Squares of spin sums for a Heisenberg magnet on a graph of six sites and nine bonds

Site i has spin sᵢ and spin vector Sᵢ (ħ = 1). Enclose the lowest eigenvalue E₀ of
  (a) H = S₁·S₂ + S₁·S₃ + S₂·S₄ + S₂·S₅ + S₂·S₆ + S₃·S₄ + S₃·S₅ + S₃·S₆ + S₅·S₆, with all spins 1
  (b) H = S₁·S₂ + S₁·S₃ + S₂·S₄ + S₂·S₅ + S₂·S₆ + S₃·S₄ + S₃·S₅ + S₃·S₆ + S₅·S₆, with all spins 2
  (c) H = 2S₁·S₂ + S₁·S₃ + 2S₂·S₄ + 2S₂·S₅ + S₂·S₆ + S₃·S₄ + 2S₃·S₅ + S₃·S₆ + S₅·S₆, with spin 7/2 on sites 1 and 4; 1 on sites 2, 3, 5 and 6

Percentages come from the printed numbers, and those for product states are rounded up.

(a) Each Sᵢ² is a number, so any diagonal may be added to the matrix of couplings. The diagonal (2, 4, 4, 2, 1, 1) makes it positive semidefinite:
  2H + 2S₁² + 4S₂² + 4S₃² + 2S₄² + S₅² + S₆² = (1/2)(2S₁ + S₂ + S₃)² + (1/2)(S₂ + S₃ + 2S₄)² + (S₂ + S₃ + S₅ + S₆)² + 2(S₂ − S₃)².
So E₀ ≥ −[2·2 + 4·2 + 4·2 + 2·2 + 2 + 2]/2 = −14. Not every square can vanish:
  (2S₁ + S₂ + S₃)² ≥ 2. With A = S₁ and B = S₂ + S₃ it equals 2(A + B)² + 2A² − B², which is least when A + B, A and B have the spins 0, 1 and 1.
  (S₂ + S₃ + 2S₄)² ≥ 2. With A = S₂ + S₃ and B = S₄ it equals 2(A + B)² − A² + 2B², which is least when the spins are 0, 1 and 1.
  (S₂ − S₃)² ≥ 2. With A = S₂ and B = S₃ it equals −(A + B)² + 2A² + 2B², which is least when the spins are 2, 1 and 1.
This adds [(1/2)·2 + (1/2)·2 + 2·2]/2, and E₀ ≥ −11.

For an upper bound, take coherent spins in a plane, with sites 1 to 6 at 0°, 180°, 180°, 0°, 0°, 0°. Each bond gives its coupling times sᵢsⱼ times a cosine. Leaving out any zeros, ⟨H⟩ = −1 − 1 − 1 − 1 − 1 − 1 − 1 − 1 + 1 = −7. For classical vectors of lengths sᵢ the same identity gives H ≥ −7, so this is a classical ground state.

To do better, take the state with
  S₁ + S₄ + S₅ + S₆ (spin 4) and S₂ + S₃ (spin 2) coupled to spin 2 up, with scalar product −10 and ⟨S₁ᶻ⟩ = ⟨S₄ᶻ⟩ = ⟨S₅ᶻ⟩ = ⟨S₆ᶻ⟩ = 5/6, ⟨S₂ᶻ⟩ = ⟨S₃ᶻ⟩ = −2/3
In a group of sites at its largest spin p, Sᵢ acts as sᵢ/p times the group's spin, and an inner bond gives sᵢsⱼ. The moments follow from a rule: if spins p and q are coupled to total spin S with Sᶻ = S, the first has the mean z component [S(S+1) + p(p+1) − q(q+1)]/(2S + 2). This gives ⟨H⟩ = −5/4 − 5/4 − 5/4 − 5/4 − 5/4 − 5/4 − 5/4 − 5/4 + 1 = −9.

Hence −11 ≤ E₀ ≤ −9, a gap of 22% of the trial energy's depth below the spectrum's mean (at 0). Numerically (uncertified) E₀ ≈ −9.0000, so the lower bound has all of the slack.

(b) The diagonal (2, 4, 4, 2, 1, 1) makes the couplings positive semidefinite:
  2H + 2S₁² + 4S₂² + 4S₃² + 2S₄² + S₅² + S₆² = (1/2)(2S₁ + S₂ + S₃)² + (1/2)(S₂ + S₃ + 2S₄)² + (S₂ + S₃ + S₅ + S₆)² + 2(S₂ − S₃)².
So E₀ ≥ −[2·6 + 4·6 + 4·6 + 2·6 + 6 + 6]/2 = −42. Also
  (2S₁ + S₂ + S₃)² ≥ 4. With A = S₁ and B = S₂ + S₃ it equals 2(A + B)² + 2A² − B², which is least when the spins are 1, 2 and 3.
  (S₂ + S₃ + 2S₄)² ≥ 4. With A = S₂ + S₃ and B = S₄ it equals 2(A + B)² − A² + 2B², which is least when the spins are 1, 3 and 2.
  (S₂ − S₃)² ≥ 4. With A = S₂ and B = S₃ it equals −(A + B)² + 2A² + 2B², which is least when the spins are 4, 2 and 2.
This adds [(1/2)·4 + (1/2)·4 + 2·4]/2, and E₀ ≥ −36.

For an upper bound, take coherent spins in a plane, with sites 1 to 6 at 0°, 180°, 180°, 0°, 0°, 0°. Then ⟨H⟩ = 4·(−1) + 4·(−1) + 4·(−1) + 4·(−1) + 4·(−1) + 4·(−1) + 4·(−1) + 4·(−1) + 4 = −28. For classical vectors the same identity gives H ≥ −28, so this is a classical ground state.

To do better, take the state with
  S₂ + S₃ (spin 4) and S₁ + S₄ + S₅ + S₆ (spin 8) coupled to spin 4 up, with scalar product −36 and ⟨S₁ᶻ⟩ = ⟨S₄ᶻ⟩ = ⟨S₅ᶻ⟩ = ⟨S₆ᶻ⟩ = 9/5, ⟨S₂ᶻ⟩ = ⟨S₃ᶻ⟩ = −8/5
This gives ⟨H⟩ = −9/2 − 9/2 − 9/2 − 9/2 − 9/2 − 9/2 − 9/2 − 9/2 + 4 = −32.

Hence −36 ≤ E₀ ≤ −32, a gap of 13% of the trial energy's depth below the spectrum's mean (at 0). Numerically E₀ ≈ −32.0000, so the lower bound has all of the slack.

(c) The diagonal (1, 15, 9, 1, 3, 1) makes the couplings positive semidefinite:
  2H + S₁² + 15S₂² + 9S₃² + S₄² + 3S₅² + S₆² = (S₁ + 2S₂ + S₃)² + (2S₂ + S₃ + S₄)² + (S₂ + S₃ + S₅ + S₆)² + (1/2)(S₂ + S₃ + 2S₅)² + (11/2)(S₂ − S₃)².
So E₀ ≥ −[63/4 + 15·2 + 9·2 + 63/4 + 3·2 + 2]/2 = −175/4 = −43.75. Also
  (S₁ + 2S₂ + S₃)² ≥ 11/4. With A = S₁ + S₃ and B = S₂ it equals 2(A + B)² − A² + 2B², which is least when the spins are 3/2, 5/2 and 1.
  (2S₂ + S₃ + S₄)² ≥ 11/4. With A = S₂ and B = S₃ + S₄ it equals 2(A + B)² + 2A² − B², which is least when the spins are 3/2, 1 and 5/2.
  (S₂ + S₃ + 2S₅)² ≥ 2. With A = S₂ + S₃ and B = S₅ it equals 2(A + B)² − A² + 2B², which is least when the spins are 0, 1 and 1.
  (S₂ − S₃)² ≥ 2. With A = S₂ and B = S₃ it equals −(A + B)² + 2A² + 2B², which is least when the spins are 2, 1 and 1.
This adds [11/4 + 11/4 + (1/2)·2 + (11/2)·2]/2, and E₀ ≥ −35.

For an upper bound, take coherent spins in a plane, with sites 1 to 6 at 0°, 180°, 180°, 0°, 0°, 0°. Then ⟨H⟩ = 7·(−1) + (7/2)·(−1) + 7·(−1) + 2·(−1) − 1 + (7/2)·(−1) + 2·(−1) − 1 + 1 = −26. For classical vectors the same identity gives H ≥ −105/4, so no product state is more than 1.0% deeper.

To do better, take the state with
  S₁ + S₄ + S₅ + S₆ (spin 9) and S₂ + S₃ (spin 2) coupled to spin 7 up, with scalar product −20 and ⟨S₁ᶻ⟩ = ⟨S₄ᶻ⟩ = 245/72, ⟨S₂ᶻ⟩ = ⟨S₃ᶻ⟩ = −7/8, ⟨S₅ᶻ⟩ = ⟨S₆ᶻ⟩ = 35/36
This gives ⟨H⟩ = 2·(−35/9) − 35/9 + 2·(−35/9) + 2·(−10/9) − 10/9 − 35/9 + 2·(−10/9) − 10/9 + 1 = −29.

Hence −35 ≤ E₀ ≤ −29, a gap of 21% of the trial energy's depth below the spectrum's mean (at 0). Numerically E₀ ≈ −29.1343, so the lower bound has 98% of the slack.